Band bottom of a hexagonal array of antidots with space group P6₄22

A particle in the infinite continuum has H = −∇²/(4π²) + V. The cell is spanned by two unit vectors 120° apart and a perpendicular one of length 1. With centres in fractional coordinates, V = 3 in balls of radius 0.18 centred at (0, 1/2, 0.1), (0, 1/2, 17/30), (1/2, 0, 7/30), (1/2, 0, 23/30), (1/2, 1/2, 13/30) and (1/2, 1/2, 0.9); and V = 0 elsewhere. Bound its least energy E₀.

Bounds are rounded outwards (lower ones down, upper ones up), and each term in a sum's upper bound is rounded up. Percentage widths come from the printed numbers.

The balls fill f = 6×(4π/3)×0.18³/(√3/2) ≈ 0.169249 of the cell. So ⟨V⟩ ≈ 0.5077, its variance is σ² ≈ 1.265, and 0 ≤ E₀ ≤ 0.508. Wave vectors are listed in the reciprocal basis, so exp(2πi G·r) is periodic for integers G = (h, j, l), and |G|² = (4/3)[h² + hj + j² + 0.75l²]. The ground state is periodic, and every wave but the constant has kinetic energy t = |G|² ≥ 1. Temple's bound is ⟨V⟩ − σ²/(1 − ⟨V⟩) ≥ −2.07, no better than min V. Capping all those t at 1 lowers H to 1 + V minus the projector on the constant. So E is a lower bound if 1 + V − E is positive, with harmonic mean at least 1. At E = 0.131 that mean is 1/(0.169249/3.869 + 0.830751/0.869) ≈ 1.0003.

The Fourier coefficients are V(G) = V f F S, where F = 3(sin x − x cos x)/x³ at x = 2π|G| × radius, and S is the mean of exp(−2πi G·r) over the centres. Let w sum |V(G)|² over a set of equivalent G, so that by Parseval the w total σ². Among the first shells, it vanishes for (0, 0, 1) and (0, 0, 2). Off the constant, H ≥ t, so by the Schur complement any E below 1 with Σ w/(t − E) ≤ ⟨V⟩ − E is a lower bound. Try E = 0.187, with F and w calculated from unrounded values:

G | count | t | x | F | S | w | w/(t − 0.187) ≤
(1, 0, 0) | 6 | 4/3 | 1.31 | 0.840 | −0.333 | 0.1211 | 0.1057
(1, 0, 1) | 12 | 7/3 | 1.73 | 0.732 | −0.035 − 0.060i | 0.00804 | 0.0038
(1, 1, 0) | 6 | 4 | 2.26 | 0.573 | −0.333 | 0.0565 | 0.0149
(1, 1, 1) | 12 | 5 | 2.53 | 0.490 | −0.035 + 0.060i | 0.00361 | 0.0008
(2, 0, 0) | 6 | 16/3 | 2.61 | 0.465 | 1 | 0.3338 | 0.0649
(1, 0, 2) | 12 | 16/3 | 2.61 | 0.465 | 0.326 − 0.565i | 0.2839 | 0.0552

The remaining 0.458, or 36% of σ², has t ≥ 19/3 and adds at most 0.0746. The total, 0.3199, is under ⟨V⟩ − E ≥ 0.3207, so E₀ ≥ 0.187, which beats 0.131.

Now keep all waves below t = Λ, and write [g] for a function's matrix in them. Schur's bound subtracts ([V²] − [V]²)/(Λ − E) from [V]. Capping the kinetic energy at Λ replaces [V] by [1/(Λ + V − E)]⁻¹ − Λ + E, since a positive g is at least [1/g]⁻¹. Either way, E is a lower bound if t plus that matrix has no eigenvalue below E.

waves | Λ | Ritz (upper) | Schur | capped | width/(⟨V⟩ − E₀) | time
1 | 1 | 0.51 | −0.40 | 0.13 | 213% | 4 ms
21 | 4 | 0.41 | 0.19 | 0.27 | 79% | 8 ms
59 | 19/3 | 0.338 | 0.297 | 0.305 | 19% | 14 ms
145 | 12 | 0.333 | 0.315 | 0.318 | 8.4% | 87 ms
405 | 25 | 0.3313 | 0.3245 | 0.3249 | 3.6% | 1.2 s
1057 | 44 | 0.3296 | 0.3269 | 0.3270 | 1.5% | 17 s

So 0.3270 ≤ E₀ ≤ 0.3296. The table's percentages take ⟨V⟩ − E₀ as 0.1781. From 145 waves on, the width falls about as Λ^−1.3. The Ritz state has kinetic energy 0.12, and 6.9% of its weight in the balls, which fill 17%.

Second-order perturbation theory has Σw/t ≈ 0.0908 + 0.0034 + 0.0141 + 0.0007 + 0.0626 + 0.0532, plus at most 0.0724. Its energy, in [0.210, 0.283], is provably too low.

At other strengths:

V scaled by | ⟨V⟩ | capped, one wave | E₀ from 405 waves
−1 | −0.508 | −2.228 | [−0.849, −0.830]
0.25 | 0.127 | 0.075 | [0.1123, 0.1130]
1 | 0.508 | 0.131 | [0.3249, 0.3313]
4 | 2.031 | 0.158 | [0.582, 0.613]